7 to 60 fermions held together by a linear potential

N identical fermions move in the three-dimensional continuum at zero total momentum, with H = Σpᵢ²/2m + Σv(rᵢⱼ) over all pairs and v(r) = r. Units are ħ = m = 1. They have four spin states. Bound the bottom E of the spectrum when these hold 3 + 2 + 1 + 1, 3 + 3 + 3 + 3, 10 + 5 + 4 + 2 or 35 + 13 + 6 + 6 particles.

Bounds are rounded outwards (lower ones down, upper ones up), with each boson energy in the summary rounded up. Gaps come from the printed numbers.

Pairs. At zero total momentum H is the sum over pairs of ap² + v with a = 2/N (Hall–Post), so an even pair is above that operator's lowest even level, and an odd pair above its lowest odd one. Even pairs outnumber odd ones by at most Σ(column − row) over the Young diagram whose columns are the spin populations.
Stars. H is also half the sum, over each choice of a central particle, of the others moving independently around it in ap² + v with a = 1/(N − 1) (Lévy-Leblond). They must fill its levels by Pauli's rule. Let Fₙ be the sum of the lowest n states; labels such as 1p count the levels within a partial wave. A spin state with n particles then contributes [(N − n)Fₙ + nFₙ₋₁]/2.
Upper bounds come from determinants of oscillator orbitals, the lowest being exp(−r²/2s), filled in the order x, y, z, xx, xy, xz, yy, …. With Q quanta, their internal kinetic energy is (Q + (3/2)(N − 1))/2s, and their potential energy is a sum of Talmi integrals Iₖ, the means of v in the densities r²ᵏ exp(−r²/2s). As v is concave in r², any tangent α + λr² lies above it, and that solvable problem bounds E from the same side (envelope theory).

N = 3 + 2 + 1 + 1. At a = 2/7 the even and odd levels are at least 1.539 and 2.213. The diagram gives 3, so at least 9 of the 21 pairs are odd, and E ≥ 12 × 1.539 + 9 × 2.213 ≥ 38.38. At a = 1/6 the lowest states are at or above 1.286 (1s) and 1.849 (1p ×3), so E ≥ 2 F₃ + 4 F₂ + 7 F₁ = 2 × 4.984 + 4 × 3.135 + 7 × 1.286 ≥ 31.51. The determinant has Q = 3 and ⟨H⟩ = 6/s + (23/2)I₀ + (17/2)I₁ + I₂. At s = 0.456, I₀, I₁, … ≈ 1.0776, 1.4368, 1.7241, so ⟨H⟩ ≈ 13.16 + 26.33 and E ≤ 39.49. The tangent at r = 1.32 has α ≈ 0.6600 and λ ≈ 0.3788, so E ≤ 21α + 12√(14λ) ≤ 41.50.

N = 3 + 3 + 3 + 3. At a = 1/6 the even and odd levels are at least 1.286 and 1.849. The diagram gives 6, so at least 30 of the 66 pairs are odd, and E ≥ 36 × 1.286 + 30 × 1.849 ≥ 101.7. At a = 1/11 the lowest states are at or above 1.051 (1s) and 1.511 (1p ×3), so E ≥ 18 F₃ + 6 F₂ = 18 × 4.073 + 6 × 2.562 ≥ 88.6. The determinant has Q = 8 and ⟨H⟩ = 12.25/s + 30I₀ + 24I₁ + 12I₂. At s = 0.329, I₀, I₁, … ≈ 0.91531, 1.2204, 1.4645, so ⟨H⟩ ≈ 37.23 + 74.32 and E ≤ 111.6. The tangent at r = 1.18 has α ≈ 0.5900 and λ ≈ 0.4237, so E ≤ 66α + 24.5√(24λ) ≤ 117.1.

N = 10 + 5 + 4 + 2. At a = 2/21 the even and odd levels are at least 1.067 and 1.534. The diagram gives −43, so on average at least 126.5 of the 210 pairs are odd, and E ≥ 83.5 × 1.067 + 126.5 × 1.534 ≥ 283.1. At a = 1/20 the lowest states are at or above 0.861 (1s), 1.238 (1p ×3), 1.506 (2s) and 1.565 (1d ×5), so E ≥ 5.5 F₁₀ + 5 F₉ + 8 F₅ + 11 F₄ + 2 F₃ + 9.5 F₂ + F₁ = 5.5 × 13.906 + 5 × 12.341 + 8 × 6.081 + 11 × 4.575 + 2 × 3.337 + 9.5 × 2.099 + 1 × 0.861 ≥ 264.6. The determinant has Q = 24 and ⟨H⟩ = 27/s + (3717/64)I₀ + (1653/16)I₁ + (3/32)I₂ + (729/16)I₃ + (189/64)I₄. At s = 0.241, I₀, I₁, … ≈ 0.783391, 1.04452, 1.25343, 1.43249, 1.59165, so ⟨H⟩ ≈ 112.03 + 223.50 and E ≤ 335.6. The tangent at r = 1.12 has α ≈ 0.5600 and λ ≈ 0.4464, so E ≤ 210α + 54√(42λ) ≤ 351.5.

N = 35 + 13 + 6 + 6. At a = 1/30 the even and odd levels are at least 0.752 and 1.081. The diagram gives −660, so at least 1215 of the 1770 pairs are odd, and E ≥ 555 × 0.752 + 1215 × 1.081 ≥ 1730. At a = 1/59 the lowest states are at or above 0.600 (1s), 0.863 (1p ×3), 1.050 (2s), 1.091 (1d ×5), 1.254 (2p ×3), 1.297 (1f ×7), 1.418 (3s), 1.446 (2d ×5) and 1.488 (1g ×9), so E ≥ 12.5 F₃₅ + 17.5 F₃₄ + 23.5 F₁₃ + 6.5 F₁₂ + 54 F₆ + 6 F₅ = 12.5 × 44.575 + 17.5 × 43.087 + 23.5 × 13.456 + 6.5 × 12.202 + 54 × 5.330 + 6 × 4.239 ≥ 2019. The determinant has Q = 143 and ⟨H⟩ ≈ 115.75/s + 4623 √s. At s = 0.136, ⟨H⟩ ≈ 851 + 1705 and E ≤ 2556. The tangent at r = 1.01 has α ≈ 0.5050 and λ ≈ 0.4950, so E ≤ 1770α + 231.5√(120λ) ≤ 2679.

Summary. The first bound puts every pair in the even level. The gap is between the best lower bound and the upper one, relative to the trial state's kinetic energy.
N | no Pauli rule | parity | stars | upper bound | gap
3 + 2 + 1 + 1 | 32.31 | 38.38 | 31.51 | 39.49 | 8.4% (parity)
3 + 3 + 3 + 3 | 84.8 | 101.7 | 88.6 | 111.6 | 27% (parity)
10 + 5 + 4 + 2 | 224.0 | 283.1 | 264.6 | 335.6 | 47% (parity)
35 + 13 + 6 + 6 | 1331 | 1730 | 2019 | 2556 | 63% (stars)
Subtracting the energy of a Gaussian state of as many bosons proves that antisymmetry costs at least 38.38 − 32.44 = 5.94 for N = 7, 101.7 − 85.2 = 16.5 for N = 12, 283.1 − 224.9 = 58.2 for N = 21 and 2019 − 1336 = 683 for N = 60.